Casimir bounds for Cu₉Ni₆ as a 15-site fragment of the triangular lattice

Sites 1, 4, 7, 11, 13, 14 are Ni²⁺ (s = 1); sites 2, 3, 5, 6, 8, 9, 10, 12, 15 are Cu²⁺ (s = 1/2). H = Σ J Sᵢ·Sⱼ over 24 bonds (model values, cm⁻¹):
J = 60 on the path 6–7–…–10, 1–2, 1–3, 2–4, 3–4, 3–5, 4–5, 5–8, 5–9, 6–11, 7–12, 8–12, 9–13, 10–13, 10–14, 11–12, 13–15, 14–15
J = 4 on 1–4, 7–11, 13–14
Bound E₀, the lowest of its 373,248 energies, by splitting H into solvable pieces.

Bounds are rounded outwards (lower ones down, upper ones up). Gaps, the slack and its shares come from the printed numbers.

If H is a sum of pieces, E₀ is at least the sum of their lowest eigenvalues. S(A) sums the spins on the sites A, so S(A)² = Σ s(s+1) + 2Σ Sᵢ·Sⱼ. Two such spins of sizes a and b, coupled to c (written a ⊗ b → c), have S(A)·S(B) = [c(c+1) − a(a+1) − b(b+1)]/2. Images are under the 6 symmetries generated by (6 15)(7 13)(8 9)(10 12)(11 14) and (1 11)(2 6)(3 12)(4 7)(5 8).

Minimizing each bond, E₀ ≥ −15×60×(1/2)×(1 + 1) − 3×4×1×(1 + 1) − 6×60×(1/2)×(1/2 + 1) = −1194. That would need S₄·S(1,2,3,5) = −2 − 3×1 = −5, below its minimum −3.5.

A star is a site with some of its neighbours. A linear program shares the couplings among stars:
  2 S₄·S(1,2,3,5) ≥ −2×1×(5/2 + 1) = −7; likewise S₇·S(6,8,11,12) and S₁₃·S(9,10,14,15)
  2 S₅·S(3,4,8,9) ≥ −2×(1/2)×(5/2 + 1) = −3.5; likewise S₈·S(5,7,9,12) and S₉·S(5,8,10,13)
  2 S₁·S(2,3,4) ≥ −2×1×(2 + 1) = −6; likewise S₁₁·S(6,7,12) and S₁₄·S(10,13,15)
  58 S₃·S(1,4,5) ≥ −58×(1/2)×(5/2 + 1) = −101.5; likewise S₁₀·S(9,13,14) and S₁₂·S(7,8,11)
  58 S₂·S(1,4) ≥ −58×(1/2)×(2 + 1) = −87; likewise S₆·S(7,11) and S₁₅·S(13,14)
  28 S₅·S(4,8) ≥ −28×(1/2)×(3/2 + 1) = −35; likewise S₅·S(4,9), S₈·S(5,7), S₈·S(7,9), S₉·S(5,13) and S₉·S(8,13)
Pairs in several pieces get their full J: 58 + 2 = 60 on 1–2, 1–3, 2–4, 3–4, 3–5; 2×2 = 4 on 1–4; 2×28 + 2×2 = 60 on 4–5, 5–8 (and pairs equivalent by symmetry). So E₀ ≥ −3×7 − 3×3.5 − 3×6 − 3×101.5 − 3×87 − 6×35 = −825. No weights do better: ⟨Sᵢ·Sⱼ⟩ = −0.75 on 1–2, 2–4, 6–7, 6–11, 13–15, 14–15; −1 on 1–3, 4–5, 7–8, 9–13, 10–14, 11–12; −1.25 on 1–4, 7–11, 13–14; −0.5 on 3–4, 7–12, 10–13; −0.25 on 3–5, 5–8, 5–9, 8–9, 8–12, 9–10 obeys all such inequalities at this energy. But it makes S(1,2,4)² = 4.75 + 2×(−2×0.75 − 1.25) = −0.75, below its minimum 0.75.

Adding triangles:
  30 S₅·S(3,4,8) ≥ −30×(1/2)×(2 + 1) = −45 [6 images]
  2 S(1,3,4)² ≥ 2×(1/2)×(3/2) = 1.5; likewise S(7,11,12)² and S(10,13,14)²
  60 S₂·S(1,4) ≥ −60×(1/2)×(2 + 1) = −90; likewise S₆·S(7,11) and S₁₅·S(13,14)
  56 S₃·S(1,4) ≥ −56×(1/2)×(2 + 1) = −84; likewise S₁₀·S(13,14) and S₁₂·S(7,11)
Pairs in several pieces get their full J: 56 + 4 = 60 on 1–3, 3–4; 2×30 = 60 on 3–5, 4–5, 5–8 (and pairs equivalent by symmetry). Subtract the squares' s(s+1) terms, 6×0.75 + 12×2 = 28.5. So E₀ ≥ −6×45 + 3×1.5 − 3×90 − 3×84 − 28.5 = −816. Bicliques such as S(1,4)·S(2,3) gain nothing.

S(A)², S(B)² and S(A)·S(B) commute, so mixed pieces are solvable too, bonded or not:
  60 S₃·S(1,4,5) + 6 S(1,4,5)² is least at 1/2 ⊗ 5/2 → 2: 60×(−1.75) + 6×8.75 = −52.5 [3 images]
  −8 S(4,5)·S(8,9) + 4 S(4,5)² + 2 S(8,9)² is least at 1/2 ⊗ 1 → 3/2: −8×0.5 + 4×0.75 + 2×2 = 3 [3 images]
  32 S₅·S(4,8,9) + 4 S(4,8,9)² is least at 1/2 ⊗ 2 → 3/2: 32×(−1.5) + 4×6 = −24 [3 images]
  −12 S₁·S(4,5) + 4 S(4,5)² is least at 1 ⊗ 3/2 → 5/2: −12×1.5 + 4×3.75 = −3 [3 images]
  60 S₂·S(1,4) + 2 S(1,4)² is least at 1/2 ⊗ 2 → 3/2: 60×(−1.5) + 2×6 = −78 [3 images]
Pairs in several pieces get their full J: 12 + 4 − 12 = 4 on 1–4; 12 − 12 = 0 on 1–5; 32 + 12 + 2×8 = 60 on 4–5; 8 − 8 = 0 on 4–8; 2×32 + 8 + 4 − 2×8 = 60 on 5–8 (and pairs equivalent by symmetry). Subtract the squares' s(s+1) terms, 78×0.75 + 84×2 = 226.5. So E₀ ≥ −3×52.5 + 3×3 − 3×24 − 3×3 − 3×78 − 226.5 = −690.

Any state's mean energy bounds E₀ from above. A collinear state with 2, 3, 5, 7, 11, 13, 14 down frustrates 1–4, 3–5, 7–11, 8–9, 8–12, 9–10, 13–14 and gives −15×30 − 2×15 + 3×4 + 4×15 = −408. In a coupled state Sᵢ acts as gᵢS(A) (projection theorem), with g = 1 at first. Joining A to B adds the energy K times the product S(A)·S(B), where K = Σ J gᵢgⱼ over the bonds between them:
  Align S(2,3) to 1: g = 1/2.
  Align S(6,12) to 1: g = 1/2.
  Align S(10,15) to 1: g = 1/2.
  S₇ with S₈, 1 ⊗ 1/2 → 1/2: product (0.75 − 2 − 0.75)/2 = −1, K = 60, energy −60; g scales by (2 − 1)/0.75 = 4/3 and −1/3.
  S₄ with S₅, 1 ⊗ 1/2 → 1/2: product (0.75 − 2 − 0.75)/2 = −1, K = 60, energy −60; g scales by (2 − 1)/0.75 = 4/3 and −1/3.
  S₉ with S₁₃, 1/2 ⊗ 1 → 1/2: product (0.75 − 0.75 − 2)/2 = −1, K = 60, energy −60; g scales by (0.75 − 1)/0.75 = −1/3 and 4/3.
  S(7,8) with S₁₁, 1/2 ⊗ 1 → 3/2: product (3.75 − 0.75 − 2)/2 = 0.5, K = 4×(4/3) = 16/3, energy 8/3; g scales by (0.75 + 0.5)/3.75 = 1/3 and 2/3.
  S(6,12) with S(7,8,11), 1 ⊗ 3/2 → 1/2: product (0.75 − 2 − 3.75)/2 = −2.5, K = 2×60×(4/9)×(1/2) + 2×60×(1/2)×(2/3) + 60×(−1/9)×(1/2) = 190/3, energy −475/3; g scales by (2 − 2.5)/0.75 = −2/3 and 5/3.
  S₁ with S(4,5), 1 ⊗ 1/2 → 3/2: product (3.75 − 2 − 0.75)/2 = 0.5, K = 4×(4/3) = 16/3, energy 8/3; g scales by (2 + 0.5)/3.75 = 2/3 and 1/3.
  S(9,13) with S₁₄, 1/2 ⊗ 1 → 3/2: product (3.75 − 0.75 − 2)/2 = 0.5, K = 4×(4/3) = 16/3, energy 8/3; g scales by (0.75 + 0.5)/3.75 = 1/3 and 2/3.
  S(6,7,8,11,12) with S(9,13,14), 1/2 ⊗ 3/2 → 1: product (2 − 0.75 − 3.75)/2 = −1.25, K = 60×(−5/27)×(−1/9) = 100/81, energy −125/81; g scales by (0.75 − 1.25)/2 = −1/4 and 5/4.
  S(6,7,8,9,11,12,13,14) with S(10,15), 1 ⊗ 1 → 0: product (0 − 2 − 2)/2 = −2, K = 60×(−5/36)×(1/2) + 2×60×(1/2)×(5/9) + 2×60×(1/2)×(5/6) = 475/6, energy −475/3.
  S(1,4,5) with S(2,3), 3/2 ⊗ 1 → 1/2: product (0.75 − 3.75 − 2)/2 = −2.5, K = 2×60×(1/2)×(2/3) + 2×60×(4/9)×(1/2) + 60×(−1/9)×(1/2) = 190/3, energy −475/3.
So E₀ ≤ −3×60 + 3×8/3 − 3×475/3 − 125/81 = −52532/81, with S = 1/2 carried by S(1…5).

method | certified E₀ | relative gap to −669.31
24 bonds | ≥ −1194.00 | 78%
+ 93 stars | ≥ −825.00 | 23%
+ 10 triangles | ≥ −816.00 | 22%
+ 6 bicliques | ≥ −816.00 | 22%
15 pieces as above | ≥ −690.00 | 3.1%
SDP, ⟨O†O⟩ ≥ 0 for O linear in the spins (25 moments, <0.1 s) | ≥ −1012.62 | 51%
SDP, O quadratic (861 moments, 2 s) | ≥ −674.81 | 0.82%
collinear | ≤ −408.00 | 39%
coupled | ≤ −648.54 | 3.1%
matrix-product state (80 multiplets kept, S = 1/2, 1 s) | ≤ −669.31 | 0

Uncertified ⟨Sᵢ·Sⱼ⟩, averaged over images, in the matrix-product state (coupled state in brackets): −0.775 (−0.833) on 1–2, −0.841 (−0.833) on 1–3, 0.826 (0.667) on 1–4, −0.677 (−0.556) on 2–4, −0.596 (−0.556) on 3–4, 0.163 (0.139) on 3–5, −0.891 (−1.000) on 4–5, −0.158 (−0.009) on 5–8. The last split's slack, −669.31 + 690 = 20.69, divides among its pieces by how far their means in that state (from unrounded correlations) exceed their minima:
piece | mean | minimum | share with images
−8 S(4,5)·S(8,9) + 4 S(4,5)² + 2 S(8,9)² | 5.94 | 3 | 43%
60 S₂·S(1,4) + 2 S(1,4)² | −75.82 | −78 | 32%
32 S₅·S(4,8,9) + 4 S(4,8,9)² | −23.03 | −24 | 14%
−12 S₁·S(4,5) + 4 S(4,5)² | −2.41 | −3 | 9%
60 S₃·S(1,4,5) + 6 S(1,4,5)² | −52.28 | −52.5 | 3%
Rounding makes the shares total 101%.